The fifth electron miniband of a CdTe/CdMgTe superlattice with eight layers in 19.7 nm

At zero in-plane momentum, an electron's envelope u(z) has H = −(d/dz) p (d/dz) + V, with p = (38.1/m) meV nm² for a relative mass m. These model layers repeat without end:

layer | material | d (nm) | V (meV) | m
1 | Cd0.7Mg0.3Te | 1.2 | 360 | 0.12
2 | CdTe | 2.5 | 0 | 0.1
3 | Cd0.7Mg0.3Te | 2 | 360 | 0.12
4 | CdTe | 4 | 0 | 0.1
5 | Cd0.7Mg0.3Te | 2 | 360 | 0.12
6 | Cd0.9Mg0.1Te | 2.5 | 120 | 0.11
7 | Cd0.7Mg0.3Te | 1.5 | 360 | 0.12
8 | Cd0.9Mg0.1Te | 4 | 120 | 0.11

Enclose miniband 5 for all Bloch vectors, in meV.

All bounds are rounded outwards (lower ones down, upper ones up). Widths, gaps and percentages come from the printed bounds.

A free (Neumann) cut lets u jump, so it can only lower the levels. A hard (Dirichlet) one forces u = 0, and can only raise them. Neither leaves any dependence on the Bloch vector. Cutting all eight interfaces leaves boxes with levels V + p(jπ/d)², from j = 0 if free and j = 1 if hard. Here p ≈ 317.50, 381.00, 317.50, 381.00, 317.50, 346.364, 317.50, 346.364 and pπ²/d² ≈ 2176.1, 601.65, 783.40, 235.02, 783.40, 546.96, 1392.7, 213.65. Rounded outwards, the free levels start 0, 0, 120, 120, 235, 333 and the hard ones 236, 334, 602, 667, 941, 975.

Cutting through the middles of layers 1, 3, 5 and 7 leaves four wells.

between layers | lowest free levels ≥ | lowest hard levels ≤
1 and 3 | 111.5, 457.8 | 233.1, 931.6
3 and 5 | 78.1, 293.3, 607.3 | 112.9, 451.0, 1005.1
5 and 7 | 203.9, 474.3 | 323.1, 924.2
7 and 1 | 167.8, 344.1 | 240.9, 603.9

Sorted, these put miniband 5 in [293.3, 451.0] and miniband 6 above 344.1, which doesn't separate them.

Each level is certified by a count. A layer's solution with end values u and w gives ⟨H − E⟩ = a(u² + w²) − 2buw, where q = √(|E − V|/p), a = pq cot qd and b = pq/sin qd (hyperbolic if E < V). Adding these forms gives an exact Schur complement, a cyclic matrix in which neighbouring interfaces couple by −b (the last by +b if u is antiperiodic). So the levels below E number Σ ⌊qd/π⌋, over layers with E > V, plus that matrix's negative pivots (Wittrick–Williams).

By Floquet theory the bottom of miniband 5 is the fifth periodic level. At E = 347.3, with p and q unrounded in the later columns:

layer | E − V | q | qd | a | b
1 | −12.7 | 0.2000 | 0.240 | 269.64 | 262.06
2 | 347.3 | 0.9548 | 2.387 | −386.80 | 530.97
3 | −12.7 | 0.2000 | 0.400 | 167.13 | 154.59
4 | 347.3 | 0.9548 | 3.819 | 452.22 | −580.37
5 | −12.7 | 0.2000 | 0.400 | 167.13 | 154.59
6 | 227.3 | 0.8101 | 2.025 | −137.07 | 312.28
7 | −12.7 | 0.2000 | 0.300 | 217.98 | 208.52
8 | 227.3 | 0.8101 | 3.240 | 2831.57 | −2845.44

From the interface before layer 1, the diagonal is 3101.21, −117.16, −219.67, 619.35, 619.35, 30.06, 80.91, 3049.55 and the corner entry 2845.44. These rounded entries have pivots 3101, −139, 1804, 606, 63.6, −346, 363, 1.4, of the same signs as the exact ones, so the count is 2 + 2 = 4 and the bottom is above 347.3.

The top of miniband 5 is the fifth antiperiodic level. At E = 363.5:

layer | E − V | q | qd | a | b
1 | 3.5 | 0.1050 | 0.126 | 263.18 | 265.28
2 | 363.5 | 0.9768 | 2.442 | −442.11 | 577.89
3 | 3.5 | 0.1050 | 0.210 | 156.41 | 159.92
4 | 363.5 | 0.9768 | 3.907 | 387.29 | −537.11
5 | 3.5 | 0.1050 | 0.210 | 156.41 | 159.92
6 | 243.5 | 0.8385 | 2.096 | −168.35 | 335.68
7 | 3.5 | 0.1050 | 0.157 | 209.91 | 212.54
8 | 243.5 | 0.8385 | 3.354 | 1347.62 | −1378.55

From the interface before layer 1, the diagonal is 1610.80, −178.93, −285.70, 543.70, 543.70, −11.94, 41.56, 1557.53 and the corner entry −1378.55. These rounded entries have pivots 1611, −223, 1214, 523, −8.3, 3077, 4.9, −91.8, of the same signs as the exact ones, so the count is 2 + 3 = 5 and the top is below 363.5.

Bisecting on the same count gives the levels for each choice of cut:

cut at | bottom ≥ | top ≤ | excess over the last row's width | time
every interface | 235 | 941 | 4285% | –
every barrier | 293.3 | 451.0 | 880% | 0.9 s
middle of layer 1 only | 347.2 | 365.4 | 13% | 0.1 s on average
middle of layer 2 only | 262 | 413 | 838% | –
middle of layer 3 only | 328.3 | 389.7 | 281% | –
middle of layer 4 only | 263 | 365 | 534% | –
middle of layer 5 only | 322.9 | 386.7 | 296% | –
middle of layer 6 only | 267 | 413 | 807% | –
middle of layer 7 only | 347.3 | 369.4 | 37% | –
middle of layer 8 only | 265 | 425 | 894% | –
no cut | 347.34 | 363.44 | – | 0.1 s

The free cut in layer 5 loses about 24 at the bottom. Adding γu² just after it and subtracting γu² just before it changes nothing in the uncut crystal, but makes the bound 340.17 at γ = −110, 347.34 at γ = −220 and 317.27 at γ = −440 meV nm. These γ are chosen from the uncut crystal's edge state, as about half, once and twice its p(du/dz)/u ≈ −221 there.

With no cut, the bottom is also at most 347.35 and the top at least 363.43, so the width lies in [16.08, 16.10]. Miniband 4 ends in [260.45, 260.46], so the gap below lies in [86.88, 86.90]. Miniband 6 starts in [424.51, 424.52], so the gap above lies in [61.07, 61.09].